BC₂¹⁶⁺ as an isosceles triangle with an apex of 120°: a two-sided bound from Temple's inequality, with the next level bounded by Sturmians

An electron moves around these fixed nuclei, with positions (x, y, z) in bohr:
  1: charge 5 at (−0.124, 0, 0)
  2: charge 6 at (0.036, 0.277, 0)
  3: charge 6 at (0.036, −0.277, 0)
E is the ground-state energy. In atomic units, without the constant repulsion between the nuclei, H = −∇²/2 + V, where V is the sum over the nuclei of −(charge)/(distance from the nucleus). Write Δ for ∇².
A variational calculation with many Gaussians gives E ≈ −51.88 (computed). It guides the search, but the proof does not rely on it. The task is to bound E from both sides, without a basis set. Proved bounds are rounded outwards at each step, and the window comes from the printed bounds.

Let E₁ be the next level among states that are even in y and z, as the lowest one is. On these states (H − E)(H − E₁) ≥ 0, as no level lies between. For a trial state with mean ⟨H⟩ < E₁ and variance σ² = ⟨H²⟩ − ⟨H⟩², that gives
  ⟨H⟩ − σ²/(E₁ − ⟨H⟩) ≤ E ≤ ⟨H⟩ (Temple's inequality).
E₁ may be replaced by a proved lower bound that is still above ⟨H⟩, but not by a variational estimate, which is too high. So first bound E₁ from below.

Let T = (k² − ∇²)/2. By the Birman–Schwinger principle, H has as many levels below −k²/2 as −kT⁻¹V has eigenvalues above k. For one nucleus of charge Z, that operator's eigenvalues are Z/n, and its eigenfunctions are the Sturmians of shell n, which are hydrogen-like orbitals that all have the exponent k. Keep the shells n ≤ N on each nucleus, and raise its other eigenvalues to Z/(N + 1). In the inner product ⟨f|T|g⟩, that gives
  −kT⁻¹V ≤ C + F,
where the number C is the sum of Z/(N + 1) over the nuclei, and F is the sum of Z(1/n − 1/(N + 1)) times the projection on each shell that is kept. F has finite rank, so its eigenvalues are those of a small matrix of the Sturmians' overlaps. These are polynomials times exponentials, such as (1 + kR) exp(−kR) for two 1s Sturmians a distance R apart. If C plus F's second largest eigenvalue on these states is at most k, then E₁ ≥ −k²/2. Each step tries one more shell on each group of nuclei, up to N = 3, and keeps the best if it gains enough. Here are the smallest such k, rounded up, as shells are added, where N is listed for the groups of nuclei {1} and {2, 3}:
  N | size of the matrix | C | k | F's two largest eigenvalues | −k²/2, rounded down
  1, 1 | 2 | 8.500 | 10.7 | 3.402, 2.154 | −58
  2, 1 | 4 | 7.667 | 10.3 | 3.995, 2.631 | −54
  1, 2 | 5 | 6.500 | 9.12 | 4.777, 2.618 | −42 (kept)
  2, 2 | 7 | 5.667 | 8.67 | 5.561, 2.996 | −38
  1, 3 | 11 | 5.500 | 8.62 | 5.735, 3.114 | −38 (kept)
  2, 3 | 13 | 4.667 | 8.09 | 6.675, 3.418 | −33 (kept)
  3, 3 | 17 | 4.250 | 7.96 | 7.131, 3.703 | −32 (kept)
At k = 7.96, the condition was verified in interval arithmetic, which proves E₁ ≥ −32.

Terms that are alike share a coefficient, and are written as sums:
  Σ is over all the nuclei
  Σ_A is over nucleus 1
  Σ_B is over nuclei 2 and 3
  Σ_K is over the pairs (1, 2) and (1, 3), 0.32 apart
  Σ_L is over the pair (2, 3), 0.55 apart
  Σ_T is over the triple (1, 2, 3)
Inside a sum, a, b and d are the electron's distances from the first, second and third nucleus. So |∇a| = 1 and Δa = 2/a, and c = ∇a·∇b is the cosine of the angle between the directions to the two nuclei. Also r² = x² + y² + z².

Now take ψ = P, with P a combination of Slater-like functions, so that Hψ = VP − ΔP/2. The variance is the mean square of Hψ/ψ − ⟨H⟩, the deviation of the local energy. The tables of regions show where that is large, but do not steer the search. Each round scans a fixed list of functions, with exponents and constants sized from the variational calculation, skipping any that are nearly combinations of those in use. Of the candidates that do not raise ⟨H⟩ too far, it keeps the one that gives the least σ². The others shown are sampled afterwards, favouring a low σ² or ⟨H⟩ but leaving out near-ties with the one kept. These rounds are only computed, and the last state is then treated rigorously.

Using the computed E, draw an exponent at random near 0.9√(−2E), and round it. Start with equal orbitals on all the nuclei, P = Σ(exp(−8.9a)).
Then ⟨H⟩ ≈ −49.8 and σ² ≈ 420. Temple's correction is about 420/18 ≈ 23.

Round 1. The variance comes from these regions:
  region | probability | share of σ² | mean deviation there
  within 0.1 of nucleus 1 | 8% | 35% | 19
  within 0.1 of nucleus 2 or 3 | 14% | 48% | 21
  in between | 69% | 16% | −6
  over 0.3 from every nucleus | 9% | 1% | −4
Some of the candidates have these Laplacians:
  f = Σ_K(exp(−4.45a − 4.45b)), Δf = Σ_K((−8.9/a − 8.9/b + 39.605(1 + c)) exp(−4.45a − 4.45b)).
  f = Σ_K(exp(−7.5a − 7.5b)), Δf = Σ_K((−15/a − 15/b + 112.5(1 + c)) exp(−7.5a − 7.5b)).
  f = Σ_L(exp(−8.9a − 4.45b) + exp(−4.45a − 8.9b)), Δf = Σ_L((−17.8/a − 8.9/b + 19.8025(5 + 4c)) exp(−8.9a − 4.45b) + (−8.9/a − 17.8/b + 19.8025(5 + 4c)) exp(−4.45a − 8.9b)).
With the coefficients that minimize σ² for each of the 90 candidates, the results include:
  function | its coefficient | ⟨H⟩ | σ²
  Σ_K(exp(−4.45a − 4.45b)) | 5.7 | −51.77 | 10.1
  Σ_T(exp(−3a − 3b − 3d)) | 9.3 | −51.80 | 5.42
  Σ_K(exp(−7.5a − 7.5b)) | 1.9 | −50.08 | 391
  Σ_L(exp(−8.9a − 4.45b) + exp(−4.45a − 8.9b)) | 6.4 | −50.11 | 316
Keep Σ_T(exp(−3a − 3b − 3d)). Rounded, P = Σ(exp(−8.9a)) + 9 Σ_T(exp(−3a − 3b − 3d)).
Then ⟨H⟩ ≈ −51.81 and σ² ≈ 5.5. Temple's correction is about 5.5/20 ≈ 0.28.

Round 2. The variance comes from these regions:
  region | probability | share of σ² | mean deviation there
  within 0.1 of nucleus 1 | 8% | 15% | 1.3
  within 0.1 of nucleus 2 or 3 | 8% | 20% | −2.0
  in between | 73% | 60% | −0.1
  over 0.3 from every nucleus | 11% | 5% | 1.2
Some of the candidates have these Laplacians:
  f = Σ_K(exp(−15a − 15b)), Δf = Σ_K((−30/a − 30/b + 450 + 450c) exp(−15a − 15b)).
  f = Σ_L(ab exp(−7.5a − 7.5b)), Δf = Σ_L((2a/b + 2b/a − 15a(2 + c) − 15b(2 + c) + 2c + 112.5ab(1 + c)) exp(−7.5a − 7.5b)).
  f = Σ_L((a − b)² exp(−4.45a − 4.45b)), Δf = Σ_L((4(a − b)/a − 8.9(a − b)²/a − 4(a − b)/b − 8.9(a − b)²/b + 4(1 − c) + 39.605(1 + c)(a − b)²) exp(−4.45a − 4.45b)).
  f = Σ_B(exp(−15a)), Δf = Σ_B((225 − 30/a) exp(−15a)).
  f = Σ_K(ab exp(−7.5a − 7.5b)), Δf = Σ_K((2a/b + 2b/a − 15a(2 + c) − 15b(2 + c) + 2c + 112.5ab(1 + c)) exp(−7.5a − 7.5b)).
With the coefficients that minimize σ² for each of the 89 candidates, the results include:
  function | its coefficient | ⟨H⟩ | σ²
  Σ_K(exp(−15a − 15b)) | −2.1 | −51.807 | 5.06
  Σ_L(ab exp(−7.5a − 7.5b)) | no gain (meaning under about 1%)
  Σ_L((a − b)² exp(−4.45a − 4.45b)) | 11 | −51.840 | 3.31
  Σ_B(exp(−15a)) | −0.039 | −51.803 | 5.19
  Σ_K(ab exp(−7.5a − 7.5b)) | 27 | −51.856 | 2.91
Keep Σ_K(ab exp(−7.5a − 7.5b)). Rounded, P = Σ(exp(−8.9a)) + 6 Σ_T(exp(−3a − 3b − 3d)) + 27 Σ_K(ab exp(−7.5a − 7.5b)).
Then ⟨H⟩ ≈ −51.86 and σ² ≈ 2.9. Temple's correction is about 2.9/20 ≈ 0.15.

Round 3. The variance comes from these regions:
  region | probability | share of σ² | mean deviation there
  within 0.1 of nucleus 1 | 8% | 3% | −0.4
  within 0.1 of nucleus 2 or 3 | 8% | 41% | −1.1
  in between | 73% | 53% | 0.1
  over 0.3 from every nucleus | 11% | 3% | 0.6
Some of the candidates have these Laplacians:
  f = y² exp(−15√(0.05 + r²)), Δf = (2 + 225r²y²/(0.05 + r²) + 15r²y²/((0.05 + r²)√(0.05 + r²)) − 105y²/√(0.05 + r²)) exp(−15√(0.05 + r²)).
  f = y² exp(−8.9√(0.1 + r²))/(0.1 + r²), Δf = (2/(0.1 + r²) − 62.3y²/((0.1 + r²)√(0.1 + r²)) − 14y²/(0.1 + r²)² + 79.21r²y²/(0.1 + r²)² + 44.5r²y²/((0.1 + r²)²√(0.1 + r²)) + 8r²y²/(0.1 + r²)³) exp(−8.9√(0.1 + r²)).
  f = Σ_B(a exp(−15a)), Δf = Σ_B((2/a − 60 + 225a) exp(−15a)).
  f = exp(−8.9√(0.05 + r²)), Δf = (79.21r²/(0.05 + r²) + 8.9r²/((0.05 + r²)√(0.05 + r²)) − 26.7/√(0.05 + r²)) exp(−8.9√(0.05 + r²)).
With the coefficients that minimize σ² for each of the 88 candidates, the results include:
  function | its coefficient | ⟨H⟩ | σ²
  y² exp(−15√(0.05 + r²)) | 110 | −51.871 | 1.52
  y² exp(−8.9√(0.1 + r²))/(0.1 + r²) | 4.4 | −51.863 | 1.65
  Σ_B(a exp(−15a)) | 0.56 | −51.861 | 2.22
  exp(−8.9√(0.05 + r²)) | −2.4 | −51.875 | 0.690
  Σ_K(exp(−15a − 15b)) | 3.4 | −51.867 | 2.29
Keep exp(−8.9√(0.05 + r²)). Rounded, P = Σ(exp(−8.9a)) + 9.2 Σ_T(exp(−3a − 3b − 3d)) + 32 Σ_K(ab exp(−7.5a − 7.5b)) − 2.4 exp(−8.9√(0.05 + r²)).
Then ⟨H⟩ ≈ −51.875 and σ² ≈ 0.69. Temple's correction is about 0.69/20 ≈ 0.035.

Round 4. The variance comes from these regions:
  region | probability | share of σ² | mean deviation there
  within 0.1 of nucleus 1 | 8% | 6% | 0.6
  within 0.1 of nucleus 2 or 3 | 8% | 43% | −1.0
  in between | 74% | 46% | within ±0.05
  over 0.3 from every nucleus | 10% | 5% | 0.1
Some of the candidates have these Laplacians:
  f = Σ_L(exp(−7.12a − 1.78b) + exp(−1.78a − 7.12b)), Δf = Σ_L((−14.24/a − 3.56/b + 3.1684(17 + 8c)) exp(−7.12a − 1.78b) + (−3.56/a − 14.24/b + 3.1684(17 + 8c)) exp(−1.78a − 7.12b)).
  f = Σ_B(a exp(−8.9a)), Δf = Σ_B((2/a − 35.6 + 79.21a) exp(−8.9a)).
  f = exp(−15√(0.05 + r²)), Δf = (225r²/(0.05 + r²) + 15r²/((0.05 + r²)√(0.05 + r²)) − 45/√(0.05 + r²)) exp(−15√(0.05 + r²)).
  f = Σ_K(a² exp(−8.9b)), Δf = Σ_K((6 − 17.8a²/b + 79.21a² − 35.6ac) exp(−8.9b)).
  f = Σ_A(exp(−8.9a)), Δf = Σ_A((79.21 − 17.8/a) exp(−8.9a)).
  f = Σ_K(b² exp(−8.9a)), Δf = Σ_K((6 − 17.8b²/a + 79.21b² − 35.6bc) exp(−8.9a)).
With the coefficients that minimize σ² for each of the 87 candidates, the results include:
  function | its coefficient | ⟨H⟩ | σ²
  Σ_L(exp(−7.12a − 1.78b) + exp(−1.78a − 7.12b)) | 0.19 | −51.8780 | 0.560
  Σ_B(a exp(−8.9a)) | no gain
  exp(−15√(0.05 + r²)) | no gain
  Σ_K(a² exp(−8.9b)) | −0.43 | −51.8737 | 0.510
  Σ_A(exp(−8.9a)) | −0.044 | −51.8771 | 0.640
  Σ_K(b² exp(−8.9a)) | −0.10 | −51.8766 | 0.669
Keep Σ_K(a² exp(−8.9b)). Rounded, P = Σ(exp(−8.9a)) + 8 Σ_T(exp(−3a − 3b − 3d)) + 34 Σ_K(ab exp(−7.5a − 7.5b)) − 2 exp(−8.9√(0.05 + r²)) − 0.4 Σ_K(a² exp(−8.9b)).
Then ⟨H⟩ ≈ −51.874 and σ² ≈ 0.52. Temple's correction is about 0.52/20 ≈ 0.026.

Round 5. The variance comes from these regions:
  region | probability | share of σ² | mean deviation there
  within 0.1 of nucleus 1 | 8% | 10% | 0.7
  within 0.1 of nucleus 2 or 3 | 8% | 35% | −0.7
  in between | 74% | 49% | within ±0.05
  over 0.3 from every nucleus | 10% | 6% | −0.4
Some of the candidates have these Laplacians:
  f = Σ_K(exp(−1.78a − 7.12b)), Δf = Σ_K((−3.56/a − 14.24/b + 3.1684(17 + 8c)) exp(−1.78a − 7.12b)).
  f = Σ_L(b exp(−8.9a) + a exp(−8.9b)), Δf = Σ_L((2/b − 17.8b/a + 79.21b − 17.8c) exp(−8.9a) + (2/a − 17.8a/b + 79.21a − 17.8c) exp(−8.9b)).
With the coefficients that minimize σ² for each of the 86 candidates, the results include:
  function | its coefficient | ⟨H⟩ | σ²
  Σ_K(exp(−1.78a − 7.12b)) | 0.14 | −51.8786 | 0.360
  Σ_L(b exp(−8.9a) + a exp(−8.9b)) | 0.12 | −51.8762 | 0.439
  Σ_L(exp(−8.9b)/(0.5 + a) + exp(−8.9a)/(0.5 + b)) | 0.035 | −51.8758 | 0.469
  Σ_L((a − b)² exp(−4.45a − 4.45b)) | 2.4 | −51.8777 | 0.394
Keep Σ_K(exp(−1.78a − 7.12b)). Rounded, P = Σ(exp(−8.9a)) + 8.4 Σ_T(exp(−3a − 3b − 3d)) + 32 Σ_K(ab exp(−7.5a − 7.5b)) − 2 exp(−8.9√(0.05 + r²)) − 0.4 Σ_K(a² exp(−8.9b)) + 0.14 Σ_K(exp(−1.78a − 7.12b)).
Then ⟨H⟩ ≈ −51.879 and σ² ≈ 0.36. Temple's correction is about 0.36/20 ≈ 0.018.
One more round finds a smaller σ², but it is below the search's preset floor on σ², so that state is not kept, and the search stops.

For the last state kept, integration with interval arithmetic on boxes, with separate bounds at the nuclei and far away, gives −51.8804 ≤ ⟨H⟩ ≤ −51.8774 and σ² ≤ 0.364. Temple's correction is at most 0.364/19.8 ≤ 0.0184, which proves −51.8988 ≤ E ≤ −51.8774, a window of 0.021.